Testing eight moments of three qubits

X, Y, Z are Pauli matrices. Does any state have these means?
  (a) ⟨X₁⟩ = 0.5, ⟨X₃⟩ = 0.4, ⟨Z₃⟩ = 0.1, ⟨X₁X₃⟩ = 0.7, ⟨X₁Z₃⟩ = 0.1, ⟨Y₁Y₂X₃⟩ = −0.5, ⟨Y₁Y₂Z₃⟩ = −0.5, ⟨Z₁Y₂Y₃⟩ = −0.3
  (b) ⟨X₁⟩ = 0.3, ⟨X₃⟩ = −0.1, ⟨Z₃⟩ = 0.2, ⟨X₁X₃⟩ = −0.3, ⟨X₁Z₃⟩ = 0.4, ⟨Y₁Y₂X₃⟩ = 0, ⟨Y₁Y₂Z₃⟩ = 0.1, ⟨Z₁Y₂Y₃⟩ = −0.9
  (c) ⟨X₁⟩ = −0.3, ⟨X₃⟩ = 0.4, ⟨Z₃⟩ = 0.9, ⟨X₁X₃⟩ = 0.1, ⟨X₁Z₃⟩ = −0.1, ⟨Y₁Y₂X₃⟩ = 0.1, ⟨Y₁Y₂Z₃⟩ = 0.7, ⟨Z₁Y₂Y₃⟩ = 0.3
  (d) ⟨X₁⟩ = 0, ⟨X₃⟩ = −0.2, ⟨Z₃⟩ = 0.3, ⟨X₁X₃⟩ = −0.2, ⟨X₁Z₃⟩ = 0.1, ⟨Y₁Y₂X₃⟩ = 0.4, ⟨Y₁Y₂Z₃⟩ = 0, ⟨Z₁Y₂Y₃⟩ = −1

(a) For A = x₁·iY₁ + x₂·iY₂X₃ + x₃·Z₁Z₃ + x₄·iY₁Z₃ + x₅·Y₁Y₃ with real x, every state has ⟨A†A⟩ = xᵀMx ≥ 0. Here Mᵢⱼ is the real part of ⟨Oᵢ†Oⱼ⟩, for the operators O in A:
  M₁₁ = 1; M₁₂ = ⟨Y₁Y₂X₃⟩; M₁₃ = ⟨X₁Z₃⟩; M₁₄ = ⟨Z₃⟩; M₁₅ = 0
  M₂₂ = 1; M₂₃ = −⟨Z₁Y₂Y₃⟩; M₂₄ = 0; M₂₅ = ⟨Y₁Y₂Z₃⟩
  M₃₃ = 1; M₃₄ = ⟨X₁⟩; M₃₅ = −⟨X₁X₃⟩
  M₄₄ = 1; M₄₅ = −⟨X₃⟩
  M₅₅ = 1
With the given numbers, M = [[1, −0.5, 0.1, 0.1, 0], [−0.5, 1, 0.3, 0, −0.5], [0.1, 0.3, 1, 0.5, −0.7], [0.1, 0, 0.5, 1, −0.4], [0, −0.5, −0.7, −0.4, 1]]. No principal 2 × 2 minor is negative. Completing squares,
  10xᵀMx = (1/10)(10x₁ − 5x₂ + x₃ + x₄)² + (1/10)(−5x₂ − 7x₃ − 4x₄ + 10x₅)² + (1/20)(10x₂ − 3x₄)² + (1/500)(50x₃ + 21x₄)² + (871/125)x₄².

No square has a negative coefficient, which proves nothing by itself. But the means are those of 3|↑↑↑⟩ + |↑↓↓⟩ + |↓↑↑⟩ + 2|↓↑↓⟩ + |↓↓↑⟩ + 2|↓↓↓⟩ (with Z = 1 on ↑), of squared norm 20.

(b) With the given numbers, M = [[1, 0, 0.4, 0.2, 0], [0, 1, 0.9, 0, 0.1], [0.4, 0.9, 1, 0.3, 0.3], [0.2, 0, 0.3, 1, 0.1], [0, 0.1, 0.3, 0.1, 1]]. Completing squares,
  10xᵀMx = (2/5)(5x₁ + 2x₃ + x₄)² + (1/10)(10x₂ + 9x₃ + x₅)² + (1/30)(3x₃ + 22x₄ + 21x₅)² − (24/5)(3x₄ + x₅)² + (110/3)x₄².

The squared forms are independent, so a negative coefficient makes xᵀMx negative for some x, and no state has these means. For example, A = iY₁ + 3iY₂X₃ − 4Z₁Z₃ + iY₁Z₃ + Y₁Y₃ demands 28 + 6⟨Y₁Y₂X₃⟩ − 8⟨X₁Z₃⟩ + 2⟨Z₃⟩ + 24⟨Z₁Y₂Y₃⟩ + 6⟨Y₁Y₂Z₃⟩ − 8⟨X₁⟩ + 8⟨X₁X₃⟩ − 2⟨X₃⟩ ≥ 0, but 28 − 8·0.4 + 2·0.2 + 24·(−0.9) + 6·0.1 − 8·0.3 + 8·(−0.3) − 2·(−0.1) = −0.4.

(c) With the given numbers, M = [[1, 0.1, −0.1, 0.9, 0], [0.1, 1, −0.3, 0, 0.7], [−0.1, −0.3, 1, −0.3, −0.1], [0.9, 0, −0.3, 1, −0.4], [0, 0.7, −0.1, −0.4, 1]]. Completing squares,
  10xᵀMx = (1/10)(10x₁ + x₂ − x₃ + 9x₄)² + (1/10)(7x₂ − x₃ − 4x₄ + 10x₅)² + (1/30)(19x₂ − 25x₃ + 3x₄)² − (1/6330)(211x₂ − 409x₃)² + (3248/211)x₃².

No state has these means: A = 2iY₁ + iY₂X₃ − Z₁Z₃ − 3iY₁Z₃ − 2Y₁Y₃ demands 19 + 4⟨Y₁Y₂X₃⟩ − 4⟨X₁Z₃⟩ − 12⟨Z₃⟩ + 2⟨Z₁Y₂Y₃⟩ − 4⟨Y₁Y₂Z₃⟩ + 6⟨X₁⟩ − 4⟨X₁X₃⟩ − 12⟨X₃⟩ ≥ 0, but 19 + 4·0.1 − 4·(−0.1) − 12·0.9 + 2·0.3 − 4·0.7 + 6·(−0.3) − 4·0.1 − 12·0.4 = −0.2.

(d) With the given numbers, M = [[1, 0.4, 0.1, 0.3, 0], [0.4, 1, 1, 0, 0], [0.1, 1, 1, 0, 0.2], [0.3, 0, 0, 1, 0.2], [0, 0, 0.2, 0.2, 1]]. Completing squares,
  10xᵀMx = (2/5)(2x₁ + 5x₂ + 5x₃)² + (2/5)(x₃ + x₄ + 5x₅)² + (3/70)(14x₁ − 5x₃ + 5x₄)² + (1/41790)(47x₃ + 597x₄)² − (910/597)x₃².

No state has these means: A = iY₁ − 2iY₂X₃ + 2Z₁Z₃ demands 9 − 4⟨Y₁Y₂X₃⟩ + 4⟨X₁Z₃⟩ + 8⟨Z₁Y₂Y₃⟩ ≥ 0, but 9 − 4·0.4 + 4·0.1 + 8·(−1) = −0.2.